Two-dimensional LiHe⁴⁺ at a bond length of 0.6: finding a lower bound with a short, complete proof

An electron moves in the xz plane around two fixed nuclei on the z axis: A, of charge 3, at z = −0.3, and B, of charge 2, at z = 0.3. Its distances are a from A and b from B. E is the ground-state energy. In atomic units, without the constant Coulomb energy between A and B,
  H = −∇²/2 + V, with V = −3/a − 2/b.
A large variational calculation gives E ≈ −21.6046 (computed), and the continuum starts at 0. The task is to prove a lower bound without a basis set.

The configurations are |a − b| ≤ 0.6 ≤ a + b. Let c = (a² + b² − 0.36)/(2ab), the cosine of the angle between the directions to A and B. The lowest state is unique and has no nodes, so it is a function of a and b. With Δ = ∇²,
  |∇a|² = 1, |∇b|² = 1, ∇a·∇b = c, Δa = 1/a, Δb = 1/b.

The local energy of φ = exp(−S) is
  W = Hφ/φ = V + ΔS/2 − |∇S|²/2.
For any state ψ of this form, integration by parts gives ⟨ψ|H − W|ψ⟩ = ∫|∇ψ − ψ∇φ/φ|²/2 ≥ 0, so E ≥ inf W (Barta's inequality). Here S must be finite inside the region. It may have cusps, but no kink across a line, which would add a delta function to W. To be checked by hand, the proof must be short, so allow at most 25 terms in the numerator of W minus a constant, as one fraction in a and b. Limits are for ε → 0⁺. Proved bounds are rounded outwards.

A beam search adds simple terms to S one at a time, within that limit, with constants sized from the variational calculation. At each step it keeps up to three forms of S, judged by their gap to the computed E and the length of the numerator, and in all it tries about 50. The steps below retrace the winning form, and show in hindsight that all but the last fall short of the final bound. Each new term is compared with others that are picked afterwards, from those that do clearly worse, or from the best few of those that are too long for the search.

Start with S = αa + βb, for which
  W = (α − 6)/(2a) + (β − 4)/(2b) − α²/2 − β²/2 − αβc.
A search over simple configurations finds a few that bound inf W from above.
  At a = ε, b = 0.6 + ε (at A), εW tends to C₁ = α/2 − 3, which must not be negative.
  At a = 0.6 + ε, b = ε (at B), εW tends to C₂ = β/2 − 2, which must not be negative.
  At a = 0.1, b = 0.7 (on the axis, on the side of A), W is W₁ = −α²/2 − αβ − β²/2 + 5α + 5β/7 − 230/7.
So inf W ≤ W₁ + 6C₁ + 102C₂/7 = −α²/2 − αβ − β²/2 + 8α + 8β − 80 = −48 − (α + β − 8)²/2. Whatever the coefficients, that is at most −48.

Some candidates for a term γf, with all the coefficients optimized (computed):
  f | terms in the numerator | best γ | inf W
  ln(0.2 + ab) | 20 | 1.3 | −27.6
  (a − b)² | 15 | −1.5 | −24.1
  a/(0.5 + b) | 21 | −2.5 | −34.1
  ln(a + b) | 15 | no gain (meaning under about 1% of what is left to gain)
  ln(2 + a + b) | 15 | no gain
  ab/(0.3 + a + b) | 28 | 6.1 | −25.4
  ln(0.9 + a − b) | 15 | 1.2 | −30.3
The winning form has f = (a − b)², for which Δf = 8 − 2a/b − 2b/a − 4c, so that S = αa + βb + γ(a − b)².
The optimum has α ≈ 4.38, β ≈ 2.19 and γ ≈ −1.52. To leave room to round the coefficients, aim for E ≥ −24.4.

Round the coefficients to fractions one at a time, optimizing the rest again. Repeat with larger denominators, and keep the shortest proof found. With S = 35a/8 + 9b/4 − 3(a − b)²/2,
  ∂S/∂a = 35/8 − 3(a − b)
  ∂S/∂b = 9/4 + 3(a − b)
  ΔS = 35/(8a) + 9/(4b) − 12 + 3a/b + 3b/a + 6c
Multiply W + 24.4 by D = 3200ab, which is positive, one part at a time:
  D(V + 24.4) = −6400a − 9600b + 78080ab
  DΔS/2 = −1728 + 3600a + 7000b + 9600a² − 19200ab + 9600b²
  D|∇S|²/2 = 25ab(35 − 24a + 24b)² + 6(3 + 4a − 4b)(35 − 24a + 24b)(−9 + 25a² + 25b²) + 900ab(3 + 4a − 4b)²
    = −5670 − 3672a + 3672b + 20934a² + 28357ab + 20934b² + 10200a³ − 30600a²b + 30600ab² − 10200b³ − 14400a⁴ + 57600a³b − 86400a²b² + 57600ab³ − 14400b⁴
  N = D(W + 24.4) = 3942 + 872a − 6272b − 11334a² + 30523ab − 11334b² − 10200a³ + 30600a²b − 30600ab² + 10200b³ + 14400a⁴ − 57600a³b + 86400a²b² − 57600ab³ + 14400b⁴
Put a = 3v/5 + w and b = 3/5 − 3v/5 + w, with 0 ≤ v ≤ 1 and w ≥ 0. Then
  25N = 4200 − 117849v − 17175w + 1301985v² + 196375w² − 1933632v³ + 746496v⁴
    Its terms come closest to cancelling near v = 1, w = 0.044, so try simple squares, including some that are small there, and choose among them by linear programming:
    = 1470(1 − 16v)²(1 − v) + 2100(1 − 16v)²(1 − v)² + 600(1 − 17w)² + v(1 − v)²(1954 + 208433v) + 30 + 107v + 3225w + 22975w² + 463v⁴
In the final forms, every term is a product of squares and of factors that are nonnegative in the allowed ranges, so W ≥ −24.4 everywhere, and E ≥ −24.4.